Building the Kantorovich potential of three electrons on 11 sites of a kagome lattice

A finite lattice model has three electrons, at most one per site. Along two unit vectors at 60°, the sites are A (2,0), B (0,1), C (1,1), D (2,1), E (3,1), F (2,2), G (1,3), H (2,3), J (3,3), K (4,3), L (2,4):

     A
  B C D E
       F
      G H J K
         L

The Coulomb pair energy 120/r is rounded to w = 120, 69, 60, 45, 40, 35, 33, 30, 28, 23 at squared distances r² = 1, 3, 4, 7, 9, 12, 13, 16, 19, 28. The mean occupations are ρ = A 0.4, B 0.2, C 0.2, D 0.4, E 0.2, F 0.2, G 0.4, H 0.2, J 0.2, K 0.4, L 0.2. A plan is a mixture of configurations (lists of occupied sites) with these means, and V is the least mean repulsion of any plan. No quantum state with these occupations has less.

The pair energies are
   B   C   D   E   F   G   H   J   K   L
A 69 120 120  69  60  45  40  33  28  30
B    120  60  40  45  45  35  28  23  28
C        120  60  69  60  45  35  28  33
D            120 120  69  60  45  35  40
E                120  60  69  60  45  45
F                    120 120  69  45  60
G                        120  60  40  69
H                            120  60 120
J                                120 120
K                                     69

Given any potential u on the sites, call a configuration's repulsion minus its sum of u its net energy. If c is the lowest of the 165 net energies, averaging gives V ≥ c + Σ u_i ρ_i. Start from the Hartree potential Σ_{j≠i} w_ij ρ_j, rounded: u = A 161, B 138, C 204, D 203, E 196, F 235, G 168, H 214, J 190, K 119, L 164. The lowest is CFJ, with c = 173 − 204 − 235 − 190 = −456, so V ≥ −456 + 528.6 = 72.6.

If every lowest configuration has at most k electrons in a set S, but ρ(S) > k, raising u on S by δ gains δ(ρ(S) − k), until a fuller configuration ties. Each step scans many sets for an S with a large gain. It lists the configurations that are lowest, then one that ties with them soonest and its present net energy.
1. S = ADGK has ρ = 1.6 but gets none from CFJ. AFJ has 1 there, at 162 − 161 − 235 − 190 = −424, so δ = 32. Now u = (193, 138, 204, 235, 196, 235, 200, 214, 190, 151, 164), c = −456, V ≥ 123.8.
2. S = ABEGHKL has ρ = 2 but gets at most 1 from AFJ, CFJ. AFK has 2 there, at 133 − 193 − 235 − 151 = −446, so δ = 10. Now u = (203, 148, 204, 235, 206, 235, 210, 224, 190, 161, 174), c = −466, V ≥ 133.8.
3. S = BEJKL has ρ = 1.2 but gets 1 from AFJ, AFK. CEL has 2 there, at 138 − 204 − 206 − 174 = −446, so δ = 20. Now u = (203, 168, 204, 235, 226, 235, 210, 224, 210, 181, 194), c = −486, V ≥ 137.8.
4. S = BCDFG has ρ = 1.4 but gets 1 from AFJ, AFK, CEL. DGK has 2 there, at 144 − 235 − 210 − 181 = −482, so δ = 4. Now u = (203, 172, 208, 239, 226, 239, 214, 224, 210, 181, 194), c = −490, V ≥ 139.4.
5. S = BEFGH has ρ = 1.2 but gets 1 from AFJ, AFK, CEL, DGK. BEH has 3 there, at 144 − 172 − 226 − 224 = −478, so δ = 12/2 = 6. Now u = (203, 178, 208, 239, 232, 245, 220, 230, 210, 181, 194), c = −496, V ≥ 140.6.
6. S = ABCDFGHL has ρ = 2.2 but gets 2 from AFJ, AFK, BEH, CEH, CEL, DGK. AFL has 3 there, at 150 − 203 − 245 − 194 = −492, so δ = 4. Now u = (207, 182, 212, 243, 232, 249, 224, 234, 210, 181, 198), c = −504, V ≥ 141.4.
7. S = ABCG has ρ = 1.2 but gets 1 from AFJ, AFK, AFL, BDH, BEH, CEH, CEL, DGK. AGJ has 2 there, at 138 − 207 − 224 − 210 = −503, so δ = 1. Now u = (208, 183, 213, 243, 232, 249, 225, 234, 210, 181, 198), c = −505, V ≥ 141.6.

The lowest configurations can now be mixed into ρ, and such a plan attains the bound:
probability | configuration | repulsion | sum of u
0.2 | AFK | 60 + 28 + 45 = 133 | 638
0.2 | AGJ | 45 + 33 + 60 = 138 | 643
0.2 | BDH | 60 + 35 + 60 = 155 | 660
0.2 | CEL | 60 + 33 + 45 = 138 | 643
0.2 | DGK | 69 + 35 + 40 = 144 | 649
Hence V = 0.2·133 + 0.2·138 + 0.2·155 + 0.2·138 + 0.2·144 = 141.6, which is 122.76 below the mean field, Σ_{i<j} w_ij ρ_i ρ_j = 264.36. Relative to that 122.76, the gap was 56% initially, 6.4% after step 2, 1.8% after step 4 and 0.16% after step 6.

Other starting points would have given:
trial potential | u, rounded | lowest | V ≥ | gap
zero | 0, 0, 0, 0, 0, 0, 0, 0, 0, 0, 0 | BEK, BGK | 108 | 27%
the Fermi–Amaldi potential, 2/3 of Σ_{j≠i} w_ij ρ_j | 108, 92, 136, 135, 131, 156, 112, 143, 126, 79, 110 | CFJ | 107.4 | 28%
the potential of ρ less the one unit of charge nearest the site (its own first) | 89, 74, 108, 131, 111, 139, 107, 118, 94, 69, 89 | CFK, CFL | 131 | 8.6%